Stretching zero-point energy of disulfane

Consider the 3 bonds of disulfane (SMILES SS), with the dihedral H–S–S–H near 90°, leaving out all other motion: 1 is S–S (2.073 Å, a = 1.51 Å⁻¹); 2 and 3 are S–H (1.346 Å, a = 1.79 Å⁻¹). With Δrᵢ a bond's extension and aᵢ its Morse parameter, let xᵢ = aᵢΔrᵢ ∈ ℝ, pᵢ = −i∂/∂xᵢ and yᵢ = 1 − exp(−xᵢ). Wilson's kinetic matrix and B3LYP/def2-TZVPP force constants, rounded and without couplings under 0.4%, give symmetric matrices g and f. In cm⁻¹, H = p·gp + y·fy, with

p·gp = 2.4p₁² + 55.3(p₂² + p₃²) − 0.43(p₁p₂ + p₁p₃),
y·fy = 28400y₁² + 31400(y₂² + y₃²) + 1100(y₁y₂ + y₁y₃).

Bound its lowest eigenvalue E. All claims are about this model, not about experiment.

Bounds, including any figure marked "at least", are rounded outwards (lower ones down, upper ones up); within lower bounds, ε and d·η/2 are rounded up, and the bonds' energies down, while the full N is shrunk slightly. The percentages below come from the printed numbers.

Uncoupled, each bond would be a Morse oscillator with energy √(gᵢᵢfᵢᵢ) − gᵢᵢ/4, in all 260.4747 + 2·1303.9079 = 2868.2905. Since |2gᵢⱼpᵢpⱼ| ≤ ε(gᵢᵢpᵢ² + gⱼⱼpⱼ²) for ε = |gᵢⱼ|/√(gᵢᵢgⱼⱼ), and likewise for f, paying for the cross terms leaves the shares (0.962, 0.981, 0.981) of the gᵢᵢ and (0.962, 0.981, 0.981) of the fᵢᵢ. So E ≥ 250.57 + 2·1279.13 = 2808.83, and with one quantum in bond 1 the next level is at least 3306.52.

Completing a square with any vector field F(x) gives p·gp ≥ div F − F·g⁻¹F. Take F = N(y − η) for a matrix N with diagonal d, so that div F = Σdᵢ(1 − yᵢ), and put η = f⁻¹d/2. What remains is a quadratic form, and

E ≥ tr N − d·η/2 whenever f − Nᵀg⁻¹N ⪰ 0.

For N = diag(260.8, 1317.2, 1317.2) that matrix has the pivots 40.0, 13.3, 2.20, and E ≥ 2895.2 − 28.04. The choice N = √(gf) makes the matrix vanish. Its trace is half the sum of the harmonic frequencies 521.8, 2635.2, 2635.5, which before their rounding is at least 2896.24087. It has d = (260.82, 1317.71, 1317.71) and η = (0.00378, 0.0209, 0.0209), whose unrounded values give d·η/2 ≤ 28.05488. A rounded version that passes the test exactly is N = [260.82, −3.44, −3.44; 15.4, 1317.7, −0.02; 15.4, −0.02, 1317.7], which gives 2868.165.

From above, take the product of exp(−bᵢ(1 − mᵢ)xᵢ + bᵢyᵢ), with b = (108.8, 23.83, 23.83) and means ⟨y⟩ = m = (0.00379, 0.0209, 0.0209). Its energy is 1420.322 (kinetic) + 1420.148 (variances) + 28.014 (m·fm). Ritz's method multiplies it by polynomials in y. Each distance below is to the best opposite bound, 2868.186669 or 2868.186672, relative to the anharmonic correction 28.05488.

method | bound | distance | time
N diagonal | ≥ 2867.16 | 3.7% | 30 ms
N on bonds that meet (7 entries) | ≥ 2868.158 | 0.10% | 30 ms
N full (9 entries) | ≥ 2868.18599 | 0.0024% | 7 ms
degree 0 (1 function) | ≤ 2868.49 | 1.1% | 30 ms
degree 2 (10 functions) | ≤ 2868.1916 | 0.018% | 20 ms
degree 4 (35 functions) | ≤ 2868.186683 | 5.0×10⁻⁵% | 20 ms
degree 6 (84 functions) | ≤ 2868.186672 | 1.1×10⁻⁵% | 20 ms

Temple's inequality, with the variance 0.001098 at degree 6 and the next level's bound 3306.52, gives E ≥ 2868.186669. That beats the full N. So 2868.186669 ≤ E ≤ 2868.186672 for disulfane, and the uncoupled value is too high by at least 0.10.

Forcing some entries of N to zero, and maximizing its trace again, shows what the 2 kinds of pair with the largest |NᵢⱼNⱼᵢ| are worth; the loss is the fall in the lower bound. Couplings are relative to the geometric mean of the diagonal, and the correlation of the y's is the Ritz state's.

pairs | bonds | in g | in f | correlation | loss
(1,2) (1,3) | S–S, S–H | −0.019 | 0.018 | −0.014 | 0.44
(2,3) | S–H, S–H | 0 | 0 | 9×10⁻⁵ | <0.3

For other masses, recalculate the full N, and the Ritz value at degree 6 with b and m adapted to the new g. A deuteron on bond 2 makes g₂₂ = 28.52 and 2503.3948 ≤ E ≤ 2503.3957.

Gaps and ratios use the printed bounds unless stated. Intermediate decimals and uncertified values are each rounded from full precision. The final lower bound is from Temple's inequality. The rounded N that is printed proves less.